Spin conditions in density-matrix bounds: H₂BS⁻ with B–S at 2.5 Å, (8e, 8o)

The model geometry is planar C2v, with these bond lengths in Å: B–S 1.74; each B–H 1.24. Angle: H1–B–H2 113°. From there B–S is set to 2.5 Å, the pieces moving rigidly. H is the Coulomb Hamiltonian of 8 electrons in the 8 natural orbitals of a CASSCF/cc-pVDZ solution, averaged equally over ³A₁ and ¹A₁, with 8 inner orbitals (5 a₁, 1 b₁, 2 b₂) kept full. This finite model is defined by its integrals in double precision, and its lower bounds say nothing about the continuum.

Orbitals (C2v labels; main atomic weights):
1 (a₁): σ(B–H); H 1s 51%, B 2s 40%
2 (b₂): σ(B–H); H 1s 53%, B 2p 46%
3 (a₁): σ(B–S); S 3p 68%, B 2p 23%
4 (b₁): π(B–S); S 3p 80%, B 2p 19%
5 (b₁): π*(B–S); B 2p 78%, S 3p 19%
6 (a₁): σ*(B–S); B 2p 36%, S 3p 30%, B 2s 26%
7 (b₂): σ*(B–H); B 2p 49%, H 1s 45%
8 (a₁): σ*(B–H); H 1s 44%, B 2p 27%

The determinant Φ with occupations |22211000⟩ and unpaired spins up lies at −423.2611 hartree. E is H's lowest triplet eigenvalue, in millihartree (mEh) from there, and −E will be called the correlation energy. How much does each way of imposing the spin tighten the lower bound, and can the bounds order the triplet and the singlet of this H?

Energy bounds are rounded outwards (lower ones down, upper ones up). The gaps and percentages that follow come from the printed numbers.

⟨H⟩ is linear in the one- and two-electron density matrices (the moments), so its minimum under conditions that every state obeys is a lower bound, here certified in interval arithmetic. The minimizing moments are called the optimum. With annihilators a, occupations n = a†a and their total N, ⟨B†B⟩ ≥ 0 for any linear combination B of monomials aa (D), a†a† (Q) or a†a (G). For aaa (T1) or a†aa (T2), the three-electron terms cancel in ⟨B†B + BB†⟩ ≥ 0. T2′ is ⟨B†B + CC†⟩ ≥ 0, where C is of type a†aa and B adds single annihilators to it.

Full CI (584 ³A₁ functions) gives a state Ψ with the leading weights |22211000⟩ 0.918, |22011200⟩ 0.017, |22120100⟩ 0.017, |22111100⟩ 0.015, |11211011⟩ 0.0058, |20211020⟩ 0.0035 and occupations 1.976, 1.973, 1.926, 1.015, 0.985, 0.083, 0.021, 0.021. Ψ proves E ≤ −65.816 and is numerically exact, so a lower bound's gap to that is its own slack. The lowest singlet (¹A₁, led by |22220000⟩ 0.857, |22111100⟩ 0.037) is at most −121.627, the lowest quintet (⁵A₁, led by |22111100⟩ 0.960, |12211100⟩ 0.0086) is at most 101.9 and the lowest septet (⁷A₁, led by |21111110⟩ 0.717, |12111101⟩ 0.258) is at most 650.5.

With only ⟨X(N − 8)⟩ = 0, for X = 1 or a†a, every spin is admitted, so the singlet caps the bound at −121.627. ⟨X(S_z − 1)⟩ = 0 admits every S ≥ 1. ⟨S²⟩ = 2 on spin-averaged moments admits mixtures, such as 2/3 singlet and 1/3 quintet (2/3×0 + 1/3×6 = 2). Those trial states give 2/3×(−121.627) + 1/3×101.9 ≈ −47.1, which is above E, so this mixture does no harm. One can also fix ⟨S²⟩ together with any S_z of the triplet. In the top component, S_z = 1, which is Ψ's and has 5 ↑ and 3 ↓ electrons, ⟨S₋S₊⟩ = 2 − 1×2 = 0, so ⟨XS₊⟩ = 0 as well.

Lower bounds on E, with gaps over the correlation energy (– was not run):
imposed | moments | DQG | DQG+T1 | DQG+T1+T2′ | seconds | ⟨S²⟩ at DQG
no spin | 352 | −140.5 (113%) | −129.8 (97%) | −123.7 (88%) | 0.09/0.2/1.3 | 0.03
S², averaged | 352 | −94.4 (43%) | −76.16 (16%) | −70.32 (6.8%) | 0.09/0.2/1.5 | 2.00
S_z = 1 alone | 876 | −75.42 (15%) | −68.08 (3.4%) | – | 0.7/1.5 | 2.01
S², S_z = 0 | 876 | −94.3 (43%) | −75.77 (15%) | – | 0.7/1.2 | 2.00
S², S_z = 1, S₊ | 876 | −75.20 (14%) | −68.00 (3.3%) | −65.952 (0.21%) | 0.5/1.2/7.7 | 2.00

The top component closes 67% of the averaged DQG gap. In a true triplet, the projection theorem gives that component's n↑, n↓ = n/2 ± 1/2 ⟨s·S⟩ for an orbital with occupation n and spin s. At the DQG optima (uncertified):
orbital | n↑, n↓ in Ψ | top component | averaged n | averaged ⟨s·S⟩ | implied n↑, n↓
1 | 0.989, 0.987 | 0.985, 0.984 | 1.959 | 0.007 | 0.983, 0.976
2 | 0.987, 0.986 | 0.984, 0.976 | 1.943 | 0.061 | 1.002, 0.941
3 | 0.975, 0.951 | 0.969, 0.932 | 1.845 | 0.081 | 0.963, 0.882
4 | 0.996, 0.018 | 0.995, 0.038 | 1.215 | 0.856 | 1.036, 0.180
5 | 0.978, 0.007 | 0.964, 0.011 | 0.774 | 0.837 | 0.806, −0.032
6 | 0.053, 0.031 | 0.075, 0.035 | 0.197 | 0.117 | 0.157, 0.040
7 | 0.011, 0.010 | 0.013, 0.012 | 0.033 | 0.018 | 0.026, 0.008
8 | 0.011, 0.010 | 0.014, 0.012 | 0.035 | 0.022 | 0.029, 0.007
No triplet has n₂↑ = 1.002, n₄↑ = 1.036 or n₅↓ = −0.032.

With S_z = 1 alone, the DQG optimum breaks ⟨XS₊⟩ = 0 for X = a†₅↓a₅↑.
term of XS₊ | Ψ | that optimum
a†₁↑a†₅↓a₅↑a₁↓ | −0.002 | −0.003
a†₂↑a†₅↓a₅↑a₂↓ | 0.000 | 0.000
a†₃↑a†₅↓a₅↑a₃↓ | 0.003 | 0.002
a†₄↑a†₅↓a₅↑a₄↓ | 0.000 | 0.002
n₅↓ − n₅↑n₅↓ | 0.004 | 0.008
a†₅↓a†₆↑a₆↓a₅↑ | −0.003 | −0.002
a†₅↓a†₇↑a₇↓a₅↑ | 0.000 | −0.001
a†₅↓a†₈↑a₈↓a₅↑ | −0.001 | −0.001
sum | 0.001 (0 before rounding) | 0.005

Even in the top component, the DQG optimum violates T1, for example on orbitals 3 [σ(B–S)], 4 [π(B–S)] and 6 [σ*(B–S)]. Take B₁ = a₆↓a₆↑a₄↓ and B₂ = a₄↓a₃↓a₃↑ (braces are anticommutators).
rounded mean of | Ψ | DQG
{B₁†, B₁} = n₄↓n₆↑n₆↓ + (1−n₄↓)(1−n₆↑)(1−n₆↓) = 1 − n₄↓ − n₆↑ − n₆↓ + n₄↓n₆↑ + n₄↓n₆↓ + n₆↑n₆↓ | 0.935 | 0.919
{B₂†, B₂} = n₃↑n₃↓n₄↓ + (1−n₃↑)(1−n₃↓)(1−n₄↓) | 0.019 | 0.017
{B₁†, B₂} = [n₄↓ + (1−n₄↓)]a†₆↑a†₆↓a₃↓a₃↑ = a†₆↑a†₆↓a₃↓a₃↑ | −0.128 | −0.141
In the last column the cross term's size exceeds the Cauchy–Schwarz limit √(0.919×0.017) = 0.125. For B = B₁ + 5B₂, ⟨B†B + BB†⟩ = 0.919 + 25×0.017 − 10×0.141 = −0.066, against 0.130 in Ψ. Alone, this 2×2 block gives E ≥ −75.07, closing 1.4% of the gap.

There too, the DQG optimum violates T2, for example on orbitals 3 [σ(B–S)], 5 [π*(B–S)] and 6 [σ*(B–S)]. Take B₁ = a†₅↓a₃↓a₃↑ and B₂ = a†₅↓a₆↓a₆↑.
rounded mean of | Ψ | DQG
{B₁†, B₁} = n₃↑n₃↓(1−n₅↓) + (1−n₃↑)(1−n₃↓)n₅↓ = n₅↓ + n₃↑n₃↓ − n₃↑n₅↓ − n₃↓n₅↓ | 0.9413 | 0.9273
{B₂†, B₂} = (1−n₅↓)n₆↑n₆↓ + n₅↓(1−n₆↑)(1−n₆↓) | 0.0207 | 0.0191
{B₁†, B₂} = [(1−n₅↓) + n₅↓]a†₃↑a†₃↓a₆↓a₆↑ = a†₃↑a†₃↓a₆↓a₆↑ | −0.1282 | −0.1414
In the last column the cross term's size exceeds the Cauchy–Schwarz limit √(0.9273×0.0191) = 0.1331. For B = B₁ + 6B₂, ⟨B†B + BB†⟩ = 0.9273 + 36×0.0191 − 12×0.1414 = −0.0819, against 0.1481 in Ψ. Alone, this 2×2 block gives E ≥ −75.18, closing 0.2% of the gap.

With averaged moments, the DQG optimum violates T1, for example on orbitals 3 [σ(B–S)], 4 [π(B–S)] and 6 [σ*(B–S)]. For B = a₆↑a₄↓a₃↑, {B†, B} = n₃↑n₄↓n₆↑ + (1−n₃↑)(1−n₄↓)(1−n₆↑) = 1 − n₃↑ − n₄↓ − n₆↑ + n₃↑n₄↓ + n₃↑n₆↑ + n₄↓n₆↑ has the mean 0.010 in the averaged Ψ, but −0.011 in that optimum.

The singlet is bounded with averaged moments and ⟨S²⟩ = 0. With the top component's bounds and the two trial energies, that encloses its height above the triplet.
conditions | singlet ≥ | at least | at most
DQG | −139.71 | −139.71 − (−65.816) = −73.894 | −121.627 − (−75.20) = −46.427
DQG+T1 | −129.10 | −129.10 − (−65.816) = −63.284 | −121.627 − (−68.00) = −53.627
DQG+T1+T2′ | −123.579 | −123.579 − (−65.816) = −57.763 | −121.627 − (−65.952) = −55.675
DQG proves that the singlet is the lower of the two in these orbitals, and the last rung pins the splitting to a width of 2.088, or 3.7% of the trial energies' difference.